Proving Temple's hypothesis for ¹Σ⁺, ³Σ⁺ and ³Π in BHeH⁶⁺ (line with spacings R and 3R/2, R = 1 bohr)

Two electrons move in the continuum around fixed nuclei: B, H and He lie on a line in that order, with spacings R and 3R/2, where R = 1. In atomic units Ĥ = h₁ + h₂ + 1/r₁₂, with h = −∇²/2 − 5/r_B − 1/r_H − 2/r_He. Energies omit the nuclear repulsion, 5/1 + 2/1.5 + 10/2.5 ≈ 10.333. The point group is C∞v, of whose rotations about the z axis only multiples of 45° are used to sort the states. In each of the sectors ¹Σ⁺ (totally symmetric), ³Σ⁺ and ³Π (transforming like x), the levels are E₀ ≤ E₁ ≤ …, with each multiplet counted once. How much repulsion must a bound on E₁ keep for Temple's inequality to bound E₀?

Bounds are rounded outwards (lower ones and ρ down, upper ones up). Gaps and widths come from the printed numbers, and the gaps are rounded up.

For a normalized ψ of K symmetrized correlated Gaussians, λ = ⟨Ĥ⟩ is an upper bound and r = (Ĥ − λ)ψ is the residual. If λ < ρ ≤ E₁, then (Ĥ − E₀)(Ĥ − ρ) ≥ 0, which gives Temple's E₀ ≥ λ − ‖r‖²/(ρ − λ). Even with half its kinetic energy, h is certified to stay above −30. So with T the electrons' kinetic energy and any s > 0, Ĥ + c ≥ (T + s)/2 for c = 60 + s/2. Dividing the product by Ĥ + c discounts the residual's short wavelengths, and gives the weighted bound E₀ ≥ λ − μ(ρ + c)/(ρ − λ) for a certified μ ≥ 2⟨r|(T + s)⁻¹|r⟩. Both norms are rounded up far enough to cover the rounding of λ.

The states of h below −2.06 are counted by the eigenvalues above 1 of its Birman–Schwinger kernel. Expanding that in 1518 Sturmians, with a bound on the rest, shows that eigenvalue number 19 is at most 0.951, so there are only 18: 8×σ + 4×π + δ. Gaussian orbitals |i⟩ approximate those, and 7×σ + 3×π + δ more, marked °, allow for correlation. Bounds on their residuals prove h ≥ Σ eᵢ|i⟩⟨i| − 2.06(1 − P), where P projects on all 33. These are the main ones used below, with their radius about the centre of charge, their mean inverse distance from each kind of centre (which shows where they sit) and their e:

orbital | √⟨r²⟩ | ⟨1/r_B⟩ | ⟨1/r_H⟩ | ⟨1/r_He⟩ | e
1σ | 0.817 | 5.00 | 1.01 | 0.40 | −14.310
2σ | 0.881 | 1.19 | 1.76 | 0.66 | −5.807
1π | 1.20 | 1.29 | 0.88 | 0.41 | −4.757
3σ | 1.73 | 0.59 | 0.79 | 1.88 | −4.611
4σ | 1.6 | 1.30 | 0.63 | 0.37 | −4.386
2π | 1.7 | 0.65 | 0.74 | 0.61 | −3.085
5σ | 1.7 | 0.77 | 0.96 | 0.66 | −2.934
6σ | 1.9 | 0.68 | 0.72 | 0.73 | −2.742
3π | 2.4 | 0.62 | 0.53 | 0.32 | −2.446
4π | 2.4 | 0.51 | 0.52 | 0.61 | −2.165
9σ° | 1.9 | 0.82 | 1.21 | 0.66 | −1.370
5π° | 2.1 | 1.00 | 0.63 | 0.35 | −1.203
10σ° | 1.9 | 0.97 | 1.45 | 0.71 | −1.057
6π° | 1.5 | 1.36 | 1.08 | 0.43 | −0.635
14σ° | 0.95 | 3.19 | 1.62 | 0.47 | 4.740
7π° | 1.0 | 3.24 | 0.99 | 0.40 | 4.746

Without repulsion a configuration has its bare energy, the sum of its e. A state with an electron outside P is only known to lie above −14.310 − 2.06 = −16.370, a ceiling on every bound from these orbitals. Bazley's projection restores part of the repulsion: by Cauchy–Schwarz, 1/r₁₂ is at least the operator that is (Q r₁₂ Q)⁻¹ on a set Q of configurations and 0 elsewhere, so that replacement lowers every level. A bound is set either by an eigenvalue of the matrix inside Q or by something left outside. Q starts from the lowest two configurations. Each later step adds the lowest one outside if that holds the bound down, and otherwise the one that gains most at that step. The first few give a certificate: with their bare energies D on a diagonal and a rounded matrix M ≥ Q r₁₂ Q, completing squares in D + M⁻¹ − x leaves as many negative ones as there are eigenvalues below x. That is done with the exact M⁻¹ and shown rounded, without terms under 0.0005, and rounding M and x can leave it a little below the table's row for the same configurations. The conclusions use each table's last row, and not these short certificates. Each table also shows how far below λ the two bounds on E₀ fall with that ρ, rounded up.

¹Σ⁺ has 15·16/2 (σ⊗σ) + 7·8/2 (π⊗π) + 2·3/2 (δ⊗δ) = 151 configurations. With K = 128 (11 s), λ = −25.6501603, ‖r‖² = 3.07, s = 20, c = 70 and μ = 1.95×10⁻⁶.

added to Q | its bare energy | ρ set by | ρ | ρ − λ | Temple gap | weighted gap
nothing |  | 1σ 2σ | −20.117 | 5.5331603 | 0.555 | 0.0000176
(1σ)² | −14.310 − 14.310 = −28.620 | 1σ 2σ | −20.117 | 5.5331603 | 0.555 | 0.0000176
1σ 2σ | −14.310 − 5.807 = −20.117 | Q's matrix | −19.231 | 6.4191603 | 0.479 | 0.0000155
1σ 3σ | −14.310 − 4.611 = −18.921 | Q's matrix | −19.207 | 6.4431603 | 0.477 | 0.0000154
1σ 6σ | −14.310 − 2.742 = −17.052 | Q's matrix | −19.188 | 6.4621603 | 0.476 | 0.0000154
1σ 10σ° | −14.310 − 1.057 = −15.367 | Q's matrix | −19.176 | 6.4741603 | 0.475 | 0.0000154
1σ 14σ° | −14.310 + 4.740 = −9.570 | Q's matrix | −19.163 | 6.4871603 | 0.474 | 0.0000153
all 151 |  | Q's matrix | −19.109 | 6.5411603 | 0.470 | 0.0000152

Dropping the repulsion already gives ρ > λ. For the first three, with x = −19.209:

rows of M | rows of M⁻¹, to four decimals | diagonal of D + M⁻¹ − x
0.440  −0.079  −0.018 | 2.3065  0.1767  0.0506 | −7.1045
−0.079  1.148  −0.408 | 0.1767  0.9448  0.1731 | 0.0368
−0.018  −0.408  2.245 | 0.0506  0.1731  0.4773 | 0.7653

The quadratic form is about −7.104(v₁ − 0.025v₂ − 0.007v₃)² + 0.766(v₃ + 0.228v₂)² + 0.0014v₂². Outside Q nothing is below 1σ 4σ at −18.696, so E₁ ≥ −19.209, against the table's −19.207.

³Σ⁺ has 15·14/2 (σ⊗σ) + 7·6/2 (π⊗π) + 2·1/2 (δ⊗δ) = 127 configurations. With K = 256 (44 s), λ = −19.181718, ‖r‖² = 2.55, s = 20, c = 70 and μ = 1.25×10⁻⁵.

added to Q | its bare energy | ρ set by | ρ | ρ − λ | Temple gap | weighted gap
nothing |  | 1σ 3σ | −18.921 | 0.260718 | 9.79 | 0.002449
1σ 2σ | −14.310 − 5.807 = −20.117 | 1σ 3σ | −18.921 | 0.260718 | 9.79 | 0.002449
1σ 3σ | −14.310 − 4.611 = −18.921 | 1σ 4σ | −18.696 | 0.485718 | 5.25 | 0.001321
1σ 4σ | −14.310 − 4.386 = −18.696 | Q's matrix | −18.426 | 0.755718 | 3.38 | 0.000854
1σ 5σ | −14.310 − 2.934 = −17.244 | Q's matrix | −18.413 | 0.768718 | 3.32 | 0.000839
1σ 6σ | −14.310 − 2.742 = −17.052 | Q's matrix | −18.398 | 0.783718 | 3.26 | 0.000824
1σ 9σ° | −14.310 − 1.370 = −15.680 | Q's matrix | −18.393 | 0.788718 | 3.24 | 0.000818
all 127 |  | Q's matrix | −18.361 | 0.820718 | 3.11 | 0.000787

Dropping the repulsion already gives ρ > λ. For the first three, with x = −18.427:

rows of M | rows of M⁻¹, to four decimals | diagonal of D + M⁻¹ − x
1.187  −0.387  −0.010 | 0.8936  0.1561  0.0332 | −0.7964
−0.387  2.256  −0.192 | 0.1561  0.4768  0.0794 | −0.0172
−0.010  −0.192  1.173 | 0.0332  0.0794  0.8658 | 0.5968

The quadratic form is about −0.796(v₁ − 0.196v₂ − 0.042v₃)² + 0.598(v₃ + 0.144v₂)² + 0.0011v₂². Outside Q nothing is below 1σ 5σ at −17.244, so E₁ ≥ −18.427, against the table's −18.426.

³Π has 15·7 (σ⊗π) + 7·2 (π⊗δ) = 119 configurations. With K = 256 (83 s), λ = −17.970012, ‖r‖² = 2.76, s = 20, c = 70 and μ = 1.39×10⁻⁵. This ψ also reaches ³Φ, which Bazley's bound puts above −16.370.

added to Q | its bare energy | ρ set by | ρ | ρ − λ | Temple gap | weighted gap
nothing |  | 1σ 2π | −17.395 | 0.575012 | 4.80 | 0.001272
1σ 1π | −14.310 − 4.757 = −19.067 | 1σ 2π | −17.395 | 0.575012 | 4.80 | 0.001272
1σ 2π | −14.310 − 3.085 = −17.395 | Q's matrix | −16.861 | 1.109012 | 2.49 | 0.000667
1σ 4π | −14.310 − 2.165 = −16.475 | Q's matrix | −16.847 | 1.123012 | 2.46 | 0.000658
1σ 5π° | −14.310 − 1.203 = −15.513 | Q's matrix | −16.835 | 1.135012 | 2.44 | 0.000652
1σ 6π° | −14.310 − 0.635 = −14.945 | Q's matrix | −16.824 | 1.146012 | 2.41 | 0.000645
1σ 7π° | −14.310 + 4.746 = −9.564 | Q's matrix | −16.822 | 1.148012 | 2.41 | 0.000644
all 119 |  | Q's matrix | −16.811 | 1.159012 | 2.39 | 0.000638

Dropping the repulsion already gives ρ > λ. For the first three, with x = −16.848:

rows of M | rows of M⁻¹, to four decimals | diagonal of D + M⁻¹ − x
1.038  −0.206  −0.091 | 0.9920  0.1189  0.0572 | −1.2270
−0.206  1.946  −0.473 | 0.1189  0.5523  0.1062 | 0.0053
−0.091  −0.473  2.561 | 0.0572  0.1062  0.4121 | 0.7851

The quadratic form is about −1.227(v₁ − 0.097v₂ − 0.047v₃)² + 0.788(v₃ + 0.142v₂)² + 0.0010v₂². Outside Q nothing is below 1σ 3π at −16.756, so E₁ ≥ −16.848, against the table's −16.847.

Below, E₀ is enclosed by λ and the smallest gap. Separate Ritz calculations bound E₁ from above. The width of E₀'s enclosure is given relative to the ionization energy (the ion's ground energy, from a separate trial function, less this level's upper bound: −14.307 + 25.650 = 11.343 for ¹Σ⁺, −14.307 + 19.181 = 4.874 for ³Σ⁺, −14.307 + 17.970 = 3.663 for ³Π).

sector | leading configurations of E₀ → E₁ (uncertified) | E₀ | width | E₁ | E₁ − E₀
¹Σ⁺ | (1σ)² (98%) → 1σ 2σ (86%) | [−25.6501755, −25.6501603] | 0.00013% | [−19.109, −19.085] | [6.541, 6.566]
³Σ⁺ | 1σ 2σ (92%) → 1σ 3σ (89%) | [−19.182505, −19.181718] | 0.016% | [−18.361, −18.351] | [0.820, 0.832]
³Π | 1σ 1π (96%) → 1σ 2π (94%) | [−17.970650, −17.970012] | 0.017% | [−16.811, −16.787] | [1.159, 1.184]

The second Ritz value of ψ's Gaussians, −18.905 in ¹Σ⁺, is above E₁ and would be a false ρ. The lowest triplet is ³Σ⁺, as the same methods give ³Π ≥ −17.970650, ³Δ ≥ −16.378 and at least −16.370 in every other sector.